Second-order bounds on the dipole moment μ_y of 1,2-dioxetanone

1,2-Dioxetanone, C₂H₂O₃, has the SMILES O=C1COO1, whose order numbers its heavy atoms. The conformer taken has these (x, y, z) in Å and their images under x → −x: O1 (0, 0.10, −2.00), C2 (0, 0.28, −0.83), C3 (0, −0.49, 0.48), O4 (0, 0.78, 1.16), O5 (0, 1.48, −0.16), H on C3 (−0.90, −1.08, 0.68). Ĥ is the Coulomb Hamiltonian of 26 electrons (12 more are frozen) in 15 orbitals: 7a′² 8a′² 9a′² 10a′² 1a″² 11a′² 12a′² 2a″² 13a′² 14a′² 3a″² 15a′² 4a″² of Hartree–Fock (RHF) in cc-pVDZ, and the lowest 2 of the 8 virtual combinations closest to the STO-3G space. Its rounded integrals define a finite-basis problem, not the continuum one. Energies are in Eh, with totals counted from E(RHF) = −301.376 Eh. The Fock levels are 7a′ −1.442 (60% on O1), 8a′ −1.271 (40% on O4), 9a′ −1.026 (35% on C3), 10a′ −0.803 (35% on O5), 1a″ −0.743, 11a′ −0.734 (26% on C2), 12a′ −0.719 (68% on O1), 2a″ −0.611 (33% on O5), 13a′ −0.609 (48% on O4), 14a′ −0.573 (34% on O4), 3a″ −0.569, 15a′ −0.481 (58% on O1), 4a″ −0.473 (38% on O4), 5a″ 0.220 (59% on C2) and 16a′ 0.237 (47% on O4). Percentages are uncertified weights of orbitals on atoms and, below, of vectors in excitations i → a of the RHF determinant (only the largest are listed).

ψ is the lowest of 2150 ¹A′ states (in Cs), and A is the dipole moment μ_y, Σqy over all charges q, about the centre of nuclear charge (in D). Operators are projected on these states. Enclose ⟨A⟩ in ψ with a width quadratic in the error of the trial states φ: Ritz vectors in the Hartree–Fock determinant's Krylov spaces. A sharp floor under the second level may be used. Bounds are rounded outwards. Widths are taken from the printed bounds; other table entries, intermediate steps and diagnostics use unrounded values.

As exceptions, shares of the width and ratios quoted in the text come from the printed numbers. The bound s on the sine of φ's angle to ψ is rounded up.

The one-electron matrix of A has the rounded eigenvalues −6.12, −5.07, −4.6, −2.9, −1.68, −1.54, −0.57, 0.05, 0.81, 1.32, 1.49, 2.78, 3.05, 5.85, 6.62, and the frozen electrons add −5.85. Filling the unrounded ones from either end with 13 pairs gives A₋ = −31.8 ≤ A ≤ A₊ = 15.6. The second ¹A′ level (55% 15a′ → 16a′), rounded down, is β = 0.255. A verified Cholesky factorization of Ĥ − β plus a rank-one term proves that only ψ lies below it (this step needs the whole matrix, and is not timed below). Let E and a be the means in φ, r = (Ĥ − E)φ, σ = ‖r‖ and f = (A − a)φ. By Temple and Eckart, the sine of φ's angle to ψ is at most s = σ/√(σ² + (β − E)²).

For x ⊥ φ, subtracting [Ĥ, |x⟩⟨φ| − |φ⟩⟨x|] from A leaves ⟨A⟩ unchanged since ψ is an eigenstate (the hypervirial theorem). In φ, the mean becomes a′ = a − 2⟨r, x⟩ and the spread ρ = ‖f − Kx‖, where K is Ĥ − E projected off φ. Splitting ψ along and across φ then puts ⟨A⟩ between a′ ∓ 2sρ + s²(A∓ − a′ ∓ 2σ‖x‖), and solving Kx ≈ f removes the term linear in s.

Krylov 6 has E = −0.0690 and σ = 0.01301, so s = 0.01301/√(0.01301² + 0.3240²) ≈ 0.0402. It has a = −2.7653, ‖f‖ = 3.025 and ⟨r, f⟩ = −0.00136. On f, K has mean 0.66995 and root mean square 0.69088, so the best multiple is x = (0.66995/0.69088²) f = 1.40 f, with ρ = 3.025×√(1 − (0.66995/0.69088)²) ≈ 0.739. With x minimizing ρ among m vectors f, Kf, …:
m | ms | ρ | ‖x‖ | a′ | 2sρ | lower | upper
0 | – | 3.02 | 0 | −2.7653 | 0.243 | −3.06 | −2.49
1 | 14 | 0.739 | 4.25 | −2.7614 | 0.0593 | −2.87 | −2.67
2 | 33 | 0.453 | 4.54 | −2.7617 | 0.0364 | −2.85 | −2.69
4 | 57 | 0.174 | 4.79 | −2.7605 | 0.0140 | −2.83 | −2.71
8 | 83 | 0.0240 | 4.88 | −2.7600 | 0.00193 | −2.809 | −2.728
16 | 120 | 0.000588 | 4.89 | −2.7599 | 4.72×10⁻⁵ | −2.807 | −2.730
32 | 190 | 1.42×10⁻⁷ | 4.89 | −2.7599 | 1.14×10⁻⁸ | −2.807 | −2.730

At m = 8 the bounds are −2.7600 − 0.00193 − 0.00161×(29.04 + 0.13) and −2.7600 + 0.00193 + 0.00161×(18.36 + 0.13). The two terms in ρ are then 4.8% of the width, against 85% at m = 0. The last x is 37% 2a″ → 5a″, 20% 3a″ → 5a″ and 11% 11a′ → 16a′, and its largest contributions to a′ − a are 0.015 (2a″ → 5a″), −0.011 (3a″ → 5a″) and −0.0061 (4a″ → 5a″).

Diagonalization gives −2.75998, from which these errors are counted. Each row uses the first m within 15% of its best width, and the last column divides its width by 0.0651, the distance from RHF's −2.8251 to the uncertified true −2.7600 (A₋ or A₊ marks a bound no better than that):
φ | dimension | σ | s | error of a | of the last a′ | width at m = 0 | m used | lower | upper | relative width
RHF | 1 | 0.286 | 0.747 | −0.065 | −0.025 | 38 | 1 | −23 | 11 | 520
Krylov 2 | 2 | 0.121 | 0.359 | −0.034 | −0.0029 | 11 | 2 | −7.1 | 0.2 | 110
Krylov 4 | 4 | 0.0304 | 0.0937 | −0.013 | −0.00032 | 1.6 | 8 | −3.03 | −2.59 | 6.8
Krylov 6 | 6 | 0.0130 | 0.0402 | −0.0053 | 0.00011 | 0.57 | 8 | −2.809 | −2.728 | 1.2
Krylov 8 | 8 | 0.00443 | 0.0137 | −0.0012 | 2.0×10⁻⁵ | 0.18 | 8 | −2.767 | −2.755 | 0.18
Krylov 12 | 12 | 0.000677 | 0.00209 | −8.5×10⁻⁵ | 7.9×10⁻⁸ | 0.026 | 16 | −2.76011 | −2.75989 | 0.0034

From Krylov 2 to Krylov 12, s falls 170-fold, the plain width 420-fold and the corrected one 33000-fold. The RHF value, −2.825126, is first excluded by Krylov 6, and Krylov 12 proves that correlation in this space raises ⟨A⟩ by 0.06501 to 0.06524 D. ⟨A⟩ is negative, as Krylov 4 is the first to prove. Of the uncertified shift, 0.065, changes of occupation (chiefly 11a′ −0.022, 14a′ −0.044, 3a″ −0.021, 5a″ +0.050 and 16a′ +0.075) supply −0.130. The other 0.195 is off-diagonal, A_pq times the density matrix, with its largest terms from 11a′–14a′ (2×2.30×0.0299 ≈ 0.14), 2a″–5a″ (2×1.27×0.0372 ≈ 0.094) and 3a″–5a″ (2×0.950×(−0.0244) ≈ −0.046).

Changing O1–C2 from 1.18 Å (moving its two sides rigidly), with new orbitals, Krylov 12 gives:
O1–C2 | RHF | range | s | m | ρ | a′ | lower | upper
1.00 Å | −3.017 | [−32.1, 16.5] | 0.0013 | 16 | 0.00012 | −2.946220 | −2.946269 | −2.946188
1.40 Å | −2.63 | [−31.7, 15.6] | 0.0042 | 16 | 0.0013 | −2.58090 | −2.58141 | −2.58058
1.60 Å | −2.493 | [−31.7, 15.5] | 0.0080 | 16 | 0.0022 | −2.3631 | −2.3650 | −2.3618
1.90 Å | −2.469 | [−31.2, 16] | 0.0049 | 16 | 0.0019 | −2.1873 | −2.1880 | −2.1868

So ⟨A⟩ rises at each step from 1.00 Å to 1.90 Å.